The vorticity at which a superconducting disc nucleates in a non-uniform field

The linearized Ginzburg–Landau operator H = (−i∇ − A)² − 6r² acts on the continuum disc r < 1, with ∂ψ/∂r = −2ψ at r = 1. The field is B = 8 − 16r², so A_φ = 4r − 4r³. Which angular factor e^(imφ) has the lowest level E, and what is E?

Bounds are rounded outwards (lower ones down, upper ones up). Gaps come from the printed numbers.

The enclosed flux is Φ = 4r² − 4r⁴ quanta, and sector m has the potential (m − Φ)²/r² − 6r². Since 0 ≤ Φ ≤ 1, any m < 0 or m > 1 has a higher potential everywhere than the nearer of those two, and can't be lowest. Put x = r² and write the radial function as r^|m| f(x). For f > 0 obeying the boundary conditions, a sector's lowest level lies within the range of Hf/f (Barta). When its numerator and denominator are expanded in x^j(1 − x)^(n − j), with n the larger degree, Hf/f is a weighted mean of the ratios of their coefficients. Numerical solutions suggest separating the sectors at 1.8.

m = 0: Hf = −4x f″ − 4f′ + (10x − 32x² + 16x³)f, with f′(1) = −f(1).
  f = 11 − 4x + 6x² − 9x³ + 3x⁴, f′ = −4 + 12x − 27x² + 12x³,
  Hf/f = (16 + 14x − 68x² + 172x³ − 346x⁴ + 414x⁵ − 240x⁶ + 48x⁷)/(11 − 4x + 6x² − 9x³ + 3x⁴).
The ratios are 16/11 ≈ 1.45, 126/73 ≈ 1.73, 352/213 ≈ 1.65, 602/346 ≈ 1.74, 502/332 ≈ 1.51, 274/186 ≈ 1.47, 94/56 ≈ 1.68, 10/7 ≈ 1.43, all below 1.8.

m = 1: Hf = −4x f″ − 8f′ − (8 − 18x + 32x² − 16x³)f, with f′(1) = −(3/2)f(1).
  f = 20 − 26x + 28x² − 30x³ + 20x⁴ − 7x⁵ + x⁶, f′ = −26 + 56x − 90x² + 80x³ − 35x⁴ + 6x⁵,
  Hf/f = (48 − 104x + 108x² + 296x³ − 1172x⁴ + 1656x⁵ − 1254x⁶ + 562x⁷ − 144x⁸ + 16x⁹)/(20 − 26x + 28x² − 30x³ + 20x⁴ − 7x⁵ + x⁶).
The ratios are 48/20 ≈ 2.400, 328/154 ≈ 2.130, 1004/540 ≈ 1.859, 2172/1118 ≈ 1.943, 3096/1492 ≈ 2.075, 2784/1323 ≈ 2.104, 1558/777 ≈ 2.005, 540/291 ≈ 1.856, 114/63 ≈ 1.810, 12/6 ≈ 2.000, all above 1.8.

So the ground state has m = 0. Polynomials fitted to flatten Hf/f about the numerical energies, checked exactly, for it and for m = 1, which lies about 0.413 higher:
degree | E ≥ | E ≤ | m = 1 level ≥ | ≤ | E's gap/splitting | seconds
3 | 0.8 | 2.3 | 0.8 | 2.8 | 3.6 | 0.01
4 | 1.551 | 1.628 | 1.76 | 2.22 | 0.19 | 0.02
6 | 1.5860 | 1.5955 | 1.997 | 2.012 | 0.023 | 0.02
8 | 1.590855 | 1.590869 | 2.00416 | 2.00455 | 3.4e-5 | 0.03
11 | 1.59086237 | 1.59086276 | 2.00435369 | 2.00435465 | 9.4e-7 | 0.04

The candidate sectors' lowest levels are about 1.591 (m = 0) and 2.004 (m = 1).

The lowest sector as B is scaled:
factor | m | lower | upper
0.3 | 0 | 0.2652 | 0.2653
0.55 | 0 | 0.5765 | 0.5766
0.85 | 0 | 1.1886 | 1.1887
1 | 0 | 1.5908 | 1.5909
1.1 | 0 | 1.8939 | 1.8940